52 electrons in a two-dimensional parabolic dot

N = 52 electrons have H = Σ½(pᵢ² + rᵢ²) + ΣV(rᵢⱼ) on ℝ², in oscillator units, with V = 0.5/r for each of 1326 pair distances r. The ratio of the oscillator length to the effective Bohr radius is thus 0.5. E is the ground-state energy.

Bounds are rounded outwards (lower ones down, upper ones up). Gaps come from the printed numbers.

Filling shells gives 2 × 1 + 4 × 2 + 6 × 3 + 8 × 4 + 10 × 5 + 12 × 6 + 10 × 7 = 252 for V = 0, of which 251 is internal. Keeping fractions x of the internal kinetic energy and y of the trap leaves 251√(xy).

Tangent: convexity in r² gives 1/r ≥ 3/(2 × 3.75) − r²/(2 × 3.75³). Over 1326 pairs that uses 52 × 0.5/3.75³ = 0.49304 of the trap, so E ≥ 1 + 251√0.50696 + 994.5/3.75, at least 444.91.

Pairs: give them 0.05 of the kinetic energy and 0.53 of the trap, as 0.1p²/52 + 0.53r²/104 + 0.5/r each. Its levels are certified to be at least 0.2102 if even and 0.2104 if odd, and the Young diagram [2²⁶] allows the most even pairs, (1326 − 624)/2 = 351. So E ≥ 1 + 251√(0.95 × 0.47) + 351 × 0.2102 + 975 × 0.2104 ≥ 447.64. Giving them everything, as Hall and Post do, yields 384.98.

Onsager: centre a countercharge 52 on the centre of mass, ρ = 0, with surface density ∝ √(4.75² − ρ²). In the plane its potential is at least 39π(1 − ρ²/45.125)/4.75, and its self-energy is 811.2π/4.75. Spreading each electron on a sphere of radius 4.75/√156 costs at most √156/4.75. As field energy is positive, ΣV + 0.57162 × ½Σρᵢ² ≥ 0.5 × (804.777 − 136.733) up to rounding, so E ≥ 1 + 251√0.42838 + 334.022, at least 499.30.

From above, average the C(14, 10) determinants of least quanta at internal frequency Ω. By relative quanta q, with 1/r in units of √(πΩ/2):
q | pairs | ⟨1/r⟩ | product
0 | 61.880 | 1 | 61.880
1 | 257.539 | 1/2 | 128.770
2 | 95.899 | 1/2 | 47.950
3 | 281.547 | 3/8 | 105.580
4 | 86.110 | 3/8 | 32.291
5 | 221.382 | 5/16 | 69.182
6 | 60.116 | 5/16 | 18.786
7 | 137.288 | 35/128 | 37.540
8 | 32.586 | 35/128 | 8.910
9 | 62.781 | 63/256 | 15.450
10 | 11.805 | 63/256 | 2.905
11 | 15.617 | 231/1024 | 3.523
12 | 1.450 | 231/1024 | 0.327
The sum is 533.094, so the energy is 1 + 125.5(Ω + 1/Ω) + 334.067√Ω, and Ω = 0.61 gives E ≤ 544.21.

Relative to the shift 544.21 − 252, the gaps are 34% for the tangent, 33% for pairs and 15% for Onsager, so 499.30 ≤ E ≤ 544.21.

For other N:
N | free | tangent point | tangent bound | radius | Onsager | Ω | upper
26 | 90 | 3.1 | 146.44 | 3.95 | 156.02 | 0.66 | 174.85
51 | 245 | 3.7 | 431.38 | 4.7 | 483.44 | 0.61 | 527.29
53 | 259 | 3.75 | 458.57 | 4.75 | 515.34 | 0.61 | 561.31
104 | 710 | 4.55 | 1358.39 | 5.75 | 1593.63 | 0.56 | 1699.14